Two-sided bounds on the three lowest P° levels of charges −3, −1, +4 with masses 2, 1, ∞

Particles 1, 2 and 3 have charges −3, −1, +4 and masses 2, 1, ∞, and move in continuous space. With ħ = 1,
H = p₁²/4 + p₂²/2 − 12/r₁ − 4/r₂ + 3/r₁₂,
where r₁ and r₂ are measured from particle 3.
The P° sector has L = 1 and odd parity. Its continuum starts at E∞ = −144, the 1s energy of the pair (1, 3). Enclose its lowest levels E₁ ≤ E₂ ≤ E₃, relative to the binding energies Bₖ = E∞ − Eₖ.

Bounds and the final ranges are rounded outwards (lower ends down, upper ends up). Gaps, shortfalls and percentages in the text come from the printed numbers, unless stated otherwise.

Dropping the repulsion. Removing the positive term 3/r₁₂ lowers every level and leaves the hydrogenic energies −144/n₁² − 8/n₂², of which those with both particles above 1s lie in the continuum. So E₁ ≥ −146.000000 (1s2p), E₂ ≥ −144.888889 (1s3p), E₃ ≥ −144.500000 (1s4p) and E₄ ≥ −144.320000 (1s5p). Particle 1's orbital is named first. The radial functions begin 1s ∝ exp(−24r₁), 2p ∝ r₂ exp(−2r₂), 3p ∝ r₂(1 − (2/3)r₂) exp(−(4/3)r₂), 4p ∝ r₂(1 − r₂ + 0.2r₂²) exp(−r₂) and 5p ∝ r₂(1 − 1.2r₂ + 0.384r₂² − 0.0341r₂³) exp(−0.8r₂).

Bazley's projection. Part of the repulsion can be put back: summed over the lowest j of these states, Cauchy–Schwarz gives 1/r₁₂ ≥ Σ |m⟩(D⁻¹)ₘₙ⟨n| with Dₘₙ = ⟨m|r₁₂|n⟩. For 1s2p, 1s3p, 1s4p and 1s5p,
D ≈ [1.25, −0.442, −0.185, −0.112; −0.442, 3.13, −0.940, −0.385; −0.185, −0.940, 5.75, −1.59; −0.112, −0.385, −1.59, 9.13],
3D⁻¹ ≈ [2.58, 0.427, 0.175, 0.0802; 0.427, 1.10, 0.217, 0.0893; 0.175, 0.217, 0.595, 0.115; 0.0802, 0.0893, 0.115, 0.353],
whose diagonal keeps 86%, 83%, 79% and 74% of their mean repulsions 3.00, 1.33, 0.750 and 0.480. Adding such a matrix, unrounded, to the j energies and diagonalizing gives the bounds below, for some of the j tried. States left out keep their energies, and are named in brackets where they set a bound.
j | up to | E₁ ≥ | E₂ ≥ | E₃ ≥ | E₄ ≥
1 | 1s2p | −144.888889 (1s3p) | −144.500000 (1s4p) | −144.320000 (1s5p) | −144.222223 (1s6p)
2 | 1s3p | −144.500000 (1s4p) | −144.320000 (1s5p) | −144.222223 (1s6p) | −144.163266 (1s7p)
3 | 1s4p | −144.320000 (1s5p) | −144.222223 (1s6p) | −144.163266 (1s7p) | −144.125000 (1s8p)
4 | 1s5p | −144.222223 (1s6p) | −144.163266 (1s7p) | −144.125420 | −144.125000 (1s8p)
5 | 1s6p | −144.163266 (1s7p) | −144.125428 | −144.125000 (1s8p) | −144.098766 (1s9p)
13 | 1s14p | −144.125428 | −144.055694 | −144.035556 (1s15p) | −144.031310
14 | 1s15p | −144.125428 | −144.055694 | −144.031310 | −144.031250 (1s16p)
16 | 1s17p | −144.125428 | −144.055694 | −144.031310 | −144.024692 (1s18p)
17 | 1s18p | −144.125428 | −144.055694 | −144.031310 | −144.022161 (1s19p)
18 | 1s19p | −144.125428 | −144.055694 | −144.031310 | −144.020032
21 | 1s22p | −144.125428 | −144.055694 | −144.031310 | −144.020032

Temple and Lehmann. Take the bound on E₄, rounded down, as ρ = −144.0201. No level lies between E₃ and ρ, so (H − E₃)(H + 144.0201) ≥ 0. Any ψ with ⟨H⟩ < −144.0201 and variance σ² then gives E₃ ≥ ⟨H⟩ − σ²/(−144.0201 − ⟨H⟩). Temple's bound uses the third Rayleigh–Ritz function, and Lehmann's the function that maximizes the right-hand side, among
ψ = [w₂P(Ω) + w₁P(Ω − 2)] exp(−24r₁ − 0.23r₂) + [w₂P(Ω − 1) + w₁P(Ω − 2)] exp(−24r₁ − 1.5r₂) + [w₂P(Ω − 2) + w₁P(Ω − 3)] exp(−24r₁ − 9.4r₂),
where wⱼ = xⱼ + iyⱼ, and each P(n) is any polynomial of degree n in r₁, r₂, r₁₂ (absent for n < 0). For φ = w₂ exp(−24r₁ − 0.23r₂), with θᵢ the angle at particle i,
Hφ/φ ≈ −144.03 − 3.54/r₂ + 3/r₁₂,
[H, r₁₂]φ/φ ≈ −2.5/r₁₂ + 12 cos θ₁ + 0.23 cos θ₂ + w₁/(w₂r₁₂),
so a factor 1 + 2r₁₂ cancels φ's pole at r₁₂ = 0. The table gives the Ritz upper bound, that function's variance, the two lower bounds, and the gap from Lehmann to Ritz.
Ω | terms | Ritz | σ² | Temple | Lehmann | gap/B₃ | seconds
1 | 5 | −143.564 | 0.826 | – | – | – | 0.01
2 | 17 | −144.0309 | 1.68e-4 | −144.047 | −144.0338 | 0.093 | 0.05
3 | 43 | −144.03124 | 2.12e-5 | −144.0332 | −144.03197 | 0.023 | 0.1
4 | 89 | −144.031250 | 2.07e-6 | −144.03144 | −144.031343 | 0.0030 | 0.4
5 | 161 | −144.031250 | 1.93e-7 | −144.031268 | −144.031261 | 3.5e-4 | 1
6 | 265 | −144.03125067 | 3.34e-8 | −144.0312537 | −144.0312523 | 5.2e-5 | 4
Up to Ω = 1 the Ritz value exceeds −144.0201, so no lower bound is given. Interval arithmetic certifies −144.0312523 ≤ E₃ ≤ −144.03125067, and the upper bound gives the scale B₃ ≈ 0.03125.

A certificate of 10 terms:
ψ = (1 − 0.245r₂ + 0.012r₂²) w₂ exp(−24r₁ − 0.23r₂) + (0.0426 + 0.0402r₁₂ − 0.306r₁r₂ − 0.0101r₂r₁₂ + 0.306r₁r₁₂) w₂ exp(−24r₁ − 1.5r₂) + (−1.75r₂ + 1.77r₁₂) w₂ exp(−24r₁ − 9.4r₂)
has ⟨H⟩ ≈ −144.030911 and σ² ≈ 1.40e-5. Subtracting 1.40e-5/0.010811 gives E₃ ≥ −144.03221, which is 0.031 B₃ short of the upper bound. Refitting without each term in turn, with unrounded coefficients, multiplies the shortfall by 17, 20, 24, 1.0, 1.3, 1.6, 1.1, 1.6, 1.3, 1.9. With so few terms the bound is still weaker than Bazley's −144.031310.

Lehmann's bound on E₃ at Ω = 4, with other proved values of ρ, each rounded down, and its shortfall from the upper bound −144.03125067:
level that ρ bounds, and how | ρ | E₃ ≥ | shortfall/B₃
E₄, Bazley, j = 14 | −144.03125 | −144.056 | 0.79
E₄, as above | −144.0201 | −144.031343 | 0.0030
Taking E∞ for ρ, as if no level lay between, would return −144.020, which exceeds the upper bound and is false.

Level 2. The lower bound on E₃, rounded down, now serves as ρ = −144.0313, with
ψ = [w₂P(Ω) + w₁P(Ω − 2)] exp(−24r₁ − 0.31r₂) + [w₂P(Ω − 1) + w₁P(Ω − 2)] exp(−24r₁ − 1.7r₂) + [w₂P(Ω − 2) + w₁P(Ω − 3)] exp(−24r₁ − 9.4r₂). Its first term has Hφ/φ ≈ −144.05 − 3.38/r₂ + 3/r₁₂.
Ω | terms | Ritz | σ² | Temple | Lehmann | gap/B₂ | seconds
1 | 5 | −144.0551 | 2.47e-4 | −144.066 | −144.0615 | 0.12 | 0.01
2 | 17 | −144.0555 | 1.19e-4 | −144.0605 | −144.0585 | 0.054 | 0.05
3 | 43 | −144.055557 | 2.07e-5 | −144.05642 | −144.05602 | 0.0083 | 0.1
4 | 89 | −144.055557 | 3.25e-6 | −144.05570 | −144.055620 | 0.0011 | 0.3
5 | 161 | −144.0555571 | 3.02e-7 | −144.055570 | −144.0555641 | 1.3e-4 | 1
6 | 265 | −144.0555571 | 5.75e-8 | −144.0555595 | −144.0555583 | 2.2e-5 | 4
So −144.0555583 ≤ E₂ ≤ −144.0555571, and the upper bound gives the scale B₂ ≈ 0.05556.

A certificate of 9 terms:
ψ = (1 − 0.216r₂ + 0.0163r₂² − 0.00106r₂³) w₂ exp(−24r₁ − 0.31r₂) + (−0.113 + 0.0299r₁₂ − 0.409r₁r₂ + 0.408r₁r₁₂) w₂ exp(−24r₁ − 1.7r₂) + (1.34r₁₂) w₂ exp(−24r₁ − 9.4r₂)
has ⟨H⟩ ≈ −144.049463 and σ² ≈ 1.2474e-4. Subtracting 1.2474e-4/0.018163 gives E₂ ≥ −144.05634, which is 0.014 B₂ short of the upper bound. Refitted without each term in turn, the shortfall grows by factors of 2.4, 2.7, 1.9, 1.8, 1.2, 1.3, 1.4, 1.4, 1.4. With so few terms the bound is still weaker than Bazley's −144.055694.

What mattered for E₂. With the space at Ω = 4 restricted in one way at a time, the unrounded bounds lie this far from the unrounded Ritz value at Ω = 6, in units of B₂:
restriction | terms | Ritz above | Lehmann below
full space | 89 | 9.6e-8 | 0.0011
without exp(−24r₁ − 1.7r₂) | 59 | 6.7e-6 | 0.0048
without exp(−24r₁ − 9.4r₂) | 75 | 1.8e-6 | 0.0031
no r₁₂ in P | 46 | 1.6e-5 | 0.0036
even powers of r₁₂ in P | 59 | 2.0e-6 | 0.0031
P linear in r₁₂ | 72 | 1.7e-7 | 0.0017
P quadratic in r₁₂ | 84 | 9.7e-8 | 0.0011
only the factor w₂ | 65 | 4.4e-7 | 0.0020
exact cusps for each factor and exponential | 52 | 0.0024 | 0.0060

Level 1. The lower bound on E₂, rounded down, now serves as ρ = −144.0556, with
ψ = [w₂P(Ω) + w₁P(Ω − 2)] exp(−24r₁ − 0.78r₂) + [w₂P(Ω − 1) + w₁P(Ω − 2)] exp(−24r₁ − 3.1r₂) + [w₂P(Ω − 2) + w₁P(Ω − 3)] exp(−24r₁ − 12r₂). Its first term has Hφ/φ ≈ −144.30 − 2.44/r₂ + 3/r₁₂.
Ω | terms | Ritz | σ² | Temple | Lehmann | gap/B₁ | seconds
0 | 1 | −144.0858 | 0.0198 | −144.75 | −144.75 | 5.3 | 0.01
1 | 5 | −144.1207 | 0.00502 | −144.198 | −144.145 | 0.19 | 0.01
2 | 17 | −144.1246 | 0.00160 | −144.148 | −144.1283 | 0.030 | 0.06
3 | 43 | −144.12497 | 2.23e-4 | −144.1282 | −144.12537 | 0.0032 | 0.2
4 | 89 | −144.125003 | 1.90e-5 | −144.12528 | −144.125037 | 2.7e-4 | 0.5
5 | 161 | −144.1250046 | 1.31e-6 | −144.125024 | −144.1250077 | 2.5e-5 | 2
6 | 265 | −144.12500472 | 1.01e-7 | −144.1250062 | −144.12500512 | 3.2e-6 | 5
At Ω = 2, by the unrounded values, Lehmann gives up about 3.4e-4 in ⟨H⟩ to cut σ² from 0.00160 to 2.70e-4. So −144.12500512 ≤ E₁ ≤ −144.12500472, and the upper bound gives the scale B₁ ≈ 0.1250.

A certificate of 8 terms:
ψ = (1 + 0.39r₂ + 0.0039r₁₂ + 0.011r₂³) w₂ exp(−24r₁ − 0.78r₂) + (0.13r₁₂ − 2r₁r₂ + 2r₁r₁₂) w₂ exp(−24r₁ − 3.1r₂) + (1.4r₁₂) w₂ exp(−24r₁ − 12r₂)
has ⟨H⟩ ≈ −144.12491 and σ² ≈ 9.14e-5. Subtracting 9.14e-5/0.06931 gives E₁ ≥ −144.1263, which is 0.010 B₁ short of the upper bound. Refitted without each term in turn, the shortfall grows by factors of 32, 20, 1.7, 7.9, 1.6, 2.2, 2.2, 1.6. With so few terms the bound is still weaker than Bazley's −144.125428.

Where the slack in E₁ is. By quadrature, each range of the larger distance holds these shares of the Ritz function's probability and variance:
max(r₁, r₂) | probability at Ω = 4 | σ² at Ω = 2 | σ² at Ω = 4
below 0.02 | < 0.1% | 0.2% | 1.2%
0.02 to 0.3 | < 0.1% | 69.2% | 81.7%
0.3 to 5 | 56.0% | 27.5% | 15.1%
5 to 10 | 41.1% | 2.0% | 1.1%
above 10 | 2.9% | 1.1% | 0.9%

Bazley's slack. At j = 21, with an eigenvector of about 0.749 1s3p − 0.553 1s4p − 0.333 1s2p + 0.15 1s5p + …, the bound E₁ ≥ −144.125428 falls short of the best upper bound by 0.0034 B₁. By the unrounded bounds, adding the single state 2s2p recovers 0.047% of the shortfall, 2p2s 6.7%, 2p3s 2.0%, 2p3d 13% and 3s2p 0.0059%. Adding 2s3p recovers under 0.001%. These gains needn't add, and these states together recover 21%.

What follows. Far out, particle 2 feels −1/r, so B = 0.5/ν² defines an effective quantum number ν. The last 3 columns show how far each lower bound falls short of the best upper one, divided by that level's scale.
k | Bₖ | ν | no repulsion | Bazley | Lehmann
1 | 0.12500472 to 0.12500512 | 1.999959 to 1.999963 | 15 | 0.0034 | 3.2e-6
2 | 0.0555571 to 0.0555583 | 2.99992 to 2.99996 | 15 | 0.0025 | 2.2e-5
3 | 0.03125067 to 0.03125230 | 3.9998 to 4.0000 | 15 | 0.0019 | 5.2e-5